The total spin of the ground state of a Heisenberg magnet on two tetrahedra that share a corner

Site i has spin sᵢ and spin vector Sᵢ (ħ = 1). How large can the total spin of a ground state be, and how much does a larger spin cost?
  H = S₁·S₂ + S₁·S₃ + 2S₁·S₄ + 2S₂·S₃ + 2S₂·S₄ + 2S₃·S₄ + S₄·S₅ + S₄·S₆ + S₄·S₇ + S₅·S₆ + S₅·S₇ + S₆·S₇, with all spins 1/2

Bounds are rounded outwards (lower ones down, upper ones up). Percentages come from the rounded numbers as printed.

First take 3a − b, where a = (1,4)(2,3)(5,6), b = (2,3)(4,7)(5,6) are products of singlets (↑↓ − ↓↑)/√2, with the free spin up. Between two of them, Sᵢ·Sⱼ is −3/4 or 3/4 times the overlap if their bonds link i to j in an odd or even number of steps, and otherwise 0. So
  ⟨a|H|a⟩ = (3/4)(−2 − 2 − 1) = −15/4
  ⟨a|b⟩ = −1/2, ⟨a|H|b⟩ = (−3/8)(−2 − 2 − 1 − 1) = 9/4
  ⟨b|H|b⟩ = (3/4)(−2 − 1 − 1) = −3
and ⟨H⟩ = [9·(−15/4) − 6·(9/4) − 3]/[9 − 6·(−1/2) + 1] = −201/52 ≤ −3.8653.

If the spins of two groups of sites add up to p ≥ q, the scalar product of their spin vectors is at least −q(p + 1). Over all pairs of a group with total spin S, Σ Sᵢ·Sⱼ = [S(S+1) − Σ sᵢ(sᵢ+1)]/2. Two groups of sites whose spins add up to p and q have, at total spin S, a scalar product of at least [S(S+1) − p(p+1) − q(q+1)]/2. When a block's field μ equals one of its allowed values of S, S(S+1)/2 − μS is least there. A multiplet of spin 3/2 or more has a member with Σᵢ Sᵢᶻ ≥ 3/2. On it, write H as the sum of the left sides in
  (1/5)(−S₁ᶻ) ≥ −1/10
  (1/5)[S₁·S₄ − (S₁ + S₄)ᶻ] ≥ (1/5)[(2 − 2·(3/4))/2 − 1] = −3/20
  (2/5)[S₂·S₃ − (S₂ + S₃)ᶻ] ≥ (2/5)[(2 − 2·(3/4))/2 − 1] = −3/10
  (2/5)S₄·(S₁ + S₅ + S₆ + S₇) ≥ −(2/5)·(1/2)·3 = −3/5
  (2/5)S₄·(S₁ + S₂ + S₃ + S₅ + S₆ + S₇) ≥ −(2/5)·(1/2)·4 = −4/5
  S₁·S₂ + S₁·S₃ + S₁·S₄ + S₂·S₃ + S₂·S₄ + S₃·S₄ − (S₁ + S₂ + S₃ + S₄)ᶻ ≥ (2 − 4·(3/4))/2 − 1 = −3/2
  (3/5)[S₂·S₃ + S₂·S₄ + S₃·S₄] ≥ (3/5)(3/4 − 3·(3/4))/2 = −9/20
  (1/5)[S₄·S₅ + S₄·S₆ + S₄·S₇ + S₅·S₆ + S₅·S₇ + S₆·S₇ − (S₄ + S₅ + S₆ + S₇)ᶻ] ≥ (1/5)[(2 − 4·(3/4))/2 − 1] = −3/10
  (4/5)[S₅·S₆ + S₅·S₇ + S₆·S₇ − (3/2)(S₅ + S₆ + S₇)ᶻ] ≥ (4/5)[(15/4 − 3·(3/4))/2 − 9/4] = −6/5
  (7/5)Σᵢ Sᵢᶻ ≥ 21/10
The shared terms add up: −1/5 − 1/5 − 1 + 7/5 = 0 for S₁ᶻ; 1/5 + 2/5 + 2/5 + 1 = 2 for S₁·S₄; −1/5 − 1 − 1/5 + 7/5 = 0 for S₄ᶻ; 2/5 + 1 + 3/5 = 2 for S₂·S₃, S₂·S₄, S₃·S₄; −2/5 − 1 + 7/5 = 0 for S₂ᶻ, S₃ᶻ; 2/5 + 2/5 + 1/5 = 1 for S₄·S₅, S₄·S₆, S₄·S₇; 1/5 + 4/5 = 1 for S₅·S₆, S₅·S₇, S₆·S₇; −1/5 − (4/5)·(3/2) + 7/5 = 0 for S₅ᶻ, S₆ᶻ, S₇ᶻ. So its energy is at least −33/10 = −3.3.

Every ground state therefore has spin 1/2, and reaching spin 3/2 costs at least −33/10 + 201/52 = 147/260 ≥ 0.5653. Numerically (uncertified) the two energies are −3.866 and −2.725, so that is 50% of the true cost.